Ground state of a quantum tree with four Dirichlet ends

The wires are AB, BC, BD, CF, DE, DG, GH, HI, BO, CO, GO, HO of length 1. On each, the Hamiltonian is −d²/dx². At an end marked O, ψ = 0. At the vertices A to I, ψ is continuous and its outgoing slopes add up to zero. Bound the lowest level λ₁.

Bounds are rounded outwards (lower ones down, upper ones up), and the tabulated energies are rounded up. Gaps come from the printed bounds.

The total length is 12, and cutting AB, CF, DE or HI would isolate a part from O, so rearrangement onto an interval with one free end gives λ₁ ≥ π²/576 ≥ 0.0171.

The torsion function w solves −w″ = 1. Its vertex values, named after the vertices, obey Σ(own − neighbour's)/ℓ = Σℓ/2, summed over a vertex's wires, of lengths ℓ:

2A − 2B = 1
−A + 4B − C − D = 2
−2B + 6C − 2F = 3
−2B + 6D − 2E − 2G = 3
−2D + 2E = 1
−2C + 2F = 1
−2D + 6G − 2H = 3
−2G + 6H − 2I = 3
−2H + 2I = 1

So (A, B, C, D, E, F, G, H, I) = (101, 86, 73, 110, 125, 88, 74, 67, 82)/30.

wire | ℓ | w, with x from the first end | maximum | ∫w | ∫w²
AB | 1 | 101/30 − x²/2 | 101/30 at A | 16/5 | 10.26
BC | 1 | 43/15 + x/15 − x²/2 | 2.869 at x = 1/15 | 41/15 | 7.49
BD | 1 | 43/15 + 13x/10 − x²/2 | 11/3 at D | 67/20 | 11.28
CF | 1 | 73/30 + x − x²/2 | 44/15 at F | 83/30 | 7.68
DE | 1 | 11/3 + x − x²/2 | 25/6 at E | 4 | 16.02
DG | 1 | 11/3 − 7x/10 − x²/2 | 11/3 at D | 63/20 | 10.04
GH | 1 | 37/15 + 4x/15 − x²/2 | 2.502 at x = 4/15 | 73/30 | 5.93
HI | 1 | 67/30 + x − x²/2 | 41/15 at I | 77/30 | 6.61
BO | 1 | 43/15 − 71x/30 − x²/2 | 43/15 at B | 1.517 | 2.99
CO | 1 | 73/30 − 29x/15 − x²/2 | 73/30 at C | 13/10 | 2.18
GO | 1 | 37/15 − 59x/30 − x²/2 | 37/15 at G | 1.317 | 2.24
HO | 1 | 67/30 − 26x/15 − x²/2 | 67/30 at H | 6/5 | 1.86

For a positive function, the least value of −w″/w is a lower bound (Barta), so λ₁ ≥ 1/max w ≥ 0.2400. As a trial state, w gives λ₁ ≤ ∫w/∫w² ≈ 29.53/84.58, at most 0.3492.

A bound on λ₂ comes from the trace of the Green function. Between vertices it is the inverse R of the conductance matrix, and 30R has the lower triangle

A: 46
B: 16 16
C: 8 8 19
D: 10 10 5 25
E: 10 10 5 25 55
F: 8 8 19 5 5 49
G: 4 4 2 10 10 2 16
H: 2 2 1 5 5 1 8 19
I: 2 2 1 5 5 1 8 19 49

Setting ψ = 0 at all vertices lowers no level, and reduces Σ1/λₙ by T = Σℓ(Rᵤᵤ + Rᵤᵥ + Rᵥᵥ)/3 = (78 + 43 + 51 + 87 + 105 + 51 + 43 + 87 + 16 + 19 + 16 + 19)/90 = 41/6. It leaves the lowest levels π² and π². So 1/λ₁ ≤ T + 1/π², or λ₁ ≥ 0.1442, and 1/λ₂ ≤ T + 2/π² − 1/0.3492, or λ₂ ≥ 0.239. That fails to clear 0.3492.

Grounding one more vertex (ψ = 0 there) gives a lowest level of at most λ₂. The new torsion function peaks at 79/23 for A, 19/8 for B, 67/19 for C, 11/5 for D, 2.609 for E, 3.867 for F, 11/4 for G, 68/19 for H and 3.888 for I. With D grounded it has A = 19/10, B = 7/5, C = 17/10, E = 1/2, F = 11/5, G = 1, H = 3/2, I = 2 and peaks at F, so Barta gives λ₂ ≥ 0.454.

With more digits, the energy of w is 29.5333/84.5778 ≈ 0.34919, and its variance is 12/84.5778 − 0.34919² ≈ 0.01995. Temple's bound is 0.34919 − 0.01995/(0.454 − 0.34919), so λ₁ ≥ 0.1588, no better than Barta's 0.2400. Each further step solves −v″ = w and replaces w by v. The table gives its energy and variance, and Temple's bound both with λ₂ ≥ 0.454 and with λ₂ ≥ 0.669, which an exact count of levels proves.

step | upper | variance | lower, with 0.454 | with 0.669 | smaller gap/upper | time so far
1 | 0.3492 | 0.01995 | 0.1588 | 0.2868 | 18% | <1 ms
2 | 0.34184 | 0.0005653 | 0.3367 | 0.3401 | 0.51% | 3 ms
3 | 0.34101 | 7.8×10⁻⁵ | 0.34031 | 0.34077 | 0.070% | 4 ms
4 | 0.3408833 | 1.2×10⁻⁵ | 0.340777 | 0.340846 | 0.011% | 6 ms